Quantum bond vibrations in a C₁₉H₁₃ skeleton with two six-membered rings, one seven-membered ring and one eight-membered ring

In a Su–Schrieffer–Heeger model without Coulomb terms, 19 π electrons in all, each of spin ½, move on 19 carbon atoms, bonded along 1–2–3–4–5–6–1, 3–15–14–13–12–4, 5–7–8–9–10–11–12, 11–19–18–17–16–13. The one-electron matrix h has −t on each of the 22 bonds, and each t is the coordinate of its own untruncated oscillator, with the potential (t − 1)²/κ and the quantum ω. In units of an unstrained bond's hopping, κ = 0.4 and ω = 0.1. Enclose the ground energy E, counted from the free oscillators' zero-point energy.

Bounds are rounded outwards (lower ones down, upper ones up), and both terms of a bond's energy are rounded so as to lower it. The tables' gaps come from the printed numbers.

At t = 1, det(x + h) = x¹⁹ − 22x¹⁷ + 200x¹⁵ − 981x¹³ − 2x¹² + 2837x¹¹ + 24x¹⁰ − 4952x⁹ − 106x⁸ + 5111x⁷ + 216x⁶ − 2903x⁵ − 208x⁴ + 771x³ + 82x² − 65x − 6. The occupied Hückel levels are −2.503, −2.049, −1.869, −1.512, −1.479, −1.328, −1.076, −0.758, −0.358, 0.091, the last singly, which before rounding give −25.775. A Lewis structure that doubles 2–3, 4–12, 5–6, 7–8, 9–10, 11–19, 13–16, 14–15, 17–18, at t = 1.4, gives E ≤ −9·2.4 = −21.6.

At any geometry the electrons' energy is at least −tr|X|, with X = h − μ, and tr|X| ≤ tr(A + XA⁻¹X)/2 for every matrix A > 0. That is quadratic in the t's, so H lies above a set of softened harmonic oscillators. For μ = 0 and a diagonal A, each atom adds −A/2. A bond gains −ct², with c the mean of 1/A on its two atoms, and its ground energy is −c/(1 − κc) + (ω/2)(√(1 − κc) − 1).
A = 1.9, as in McClelland's bound, gives E ≥ −19·0.95 − 22(0.6667 + 0.0056) = −32.8406. Better, take A = 1.8 on the 13 atoms with two bonds and 2.2 on the six atoms with three bonds:
nine bonds of type 2–2: c = 5/9, 1 − κc = 7/9, energy −0.7143 − 0.006
eight bonds of type 2–3: c = 50/99, 1 − κc = 79/99, energy −0.633 − 0.0054
five bonds of type 3–3: c = 5/11, 1 − κc = 9/11, energy −0.5556 − 0.0048
So E ≥ −(13·1.8 + 6·2.2)/2 − 9·0.7203 − 8·0.6384 − 5·0.5604 = −32.6919.

From above, relaxing the bonds to t = 1 + κp, with p the bond order, moves the levels to −3.05, −2.52, −2.32, −1.90, −1.82, −1.64, −1.33, −0.98, −0.49, 0.12, at an elastic cost of 3.102. From the unrounded levels, that determinant gives E ≤ −28.867, and mixing in states with one phonon and one electron–hole pair gives E ≤ −28.919 (20 ms). The tables give upper minus lower bound relative to the upper bound's gain over Hückel, here 3.144. The choice A = |X|, with μ at the Fermi level, makes the inequality exact at one geometry, but here μ lies on the half-filled level, so |X| is singular. The first two rows are worked above, and the last bound is a separate certificate with a full matrix A.
A | E ≥ | gap
a number | −32.8406 | 125%
by number of bonds | −32.6919 | 120%
optimized (20 ms) | −29.209 | 9.2%

The optimized A leaves frequencies of 0.55 to 0.90 times ω. Against the determinant it loses 0.342, 28% of that in the potential's minimum and 72% in zero-point energy, while the phonon admixture gains 0.052. Uncertified:
bonds | relaxed t | mean t in the lower bound
1–2, 9–10, 18–19 | 1.28 | 1.28
1–6 | 1.25 | 1.25
2–3, 8–9, 17–18 | 1.22 | 1.22
3–4, 10–11 | 1.22 | 1.21
3–15 | 1.21 | 1.20
4–5, 13–16 | 1.19 | 1.19
4–12, 13–14 | 1.21 | 1.21
5–6 | 1.26 | 1.26
5–7 | 1.18 | 1.18
7–8 | 1.29 | 1.29
11–12 | 1.16 | 1.17
11–19 | 1.23 | 1.23
12–13 | 1.24 | 1.23
14–15 | 1.30 | 1.30
16–17 | 1.30 | 1.29

one change | range of relaxed t | E ≥, optimized A | E ≤ | gap
ω = 0.03 | as above | −29.021 | −28.884 | 4.4%
ω = 0.3 | as above | −29.649 | −29.005 | 20%
ω = 0.5 | as above | −30.040 | −29.076 | 29%
ω = 1 | as above | −30.928 | −29.212 | 50%
κ = 0.1 | 1.04 to 1.07 | −26.673 | −26.561 | 14%
κ = 0.2 | 1.08 to 1.15 | −27.525 | −27.348 | 11%
κ = 0.3 | 1.12 to 1.23 | −28.369 | −28.133 | 10%
κ = 1.2 | 1.45 to 1.98 | −35.919 | −35.230 | 7.3%
κ = 1.5 | 1.50 to 2.27 | −38.467 | −37.620 | 7.2%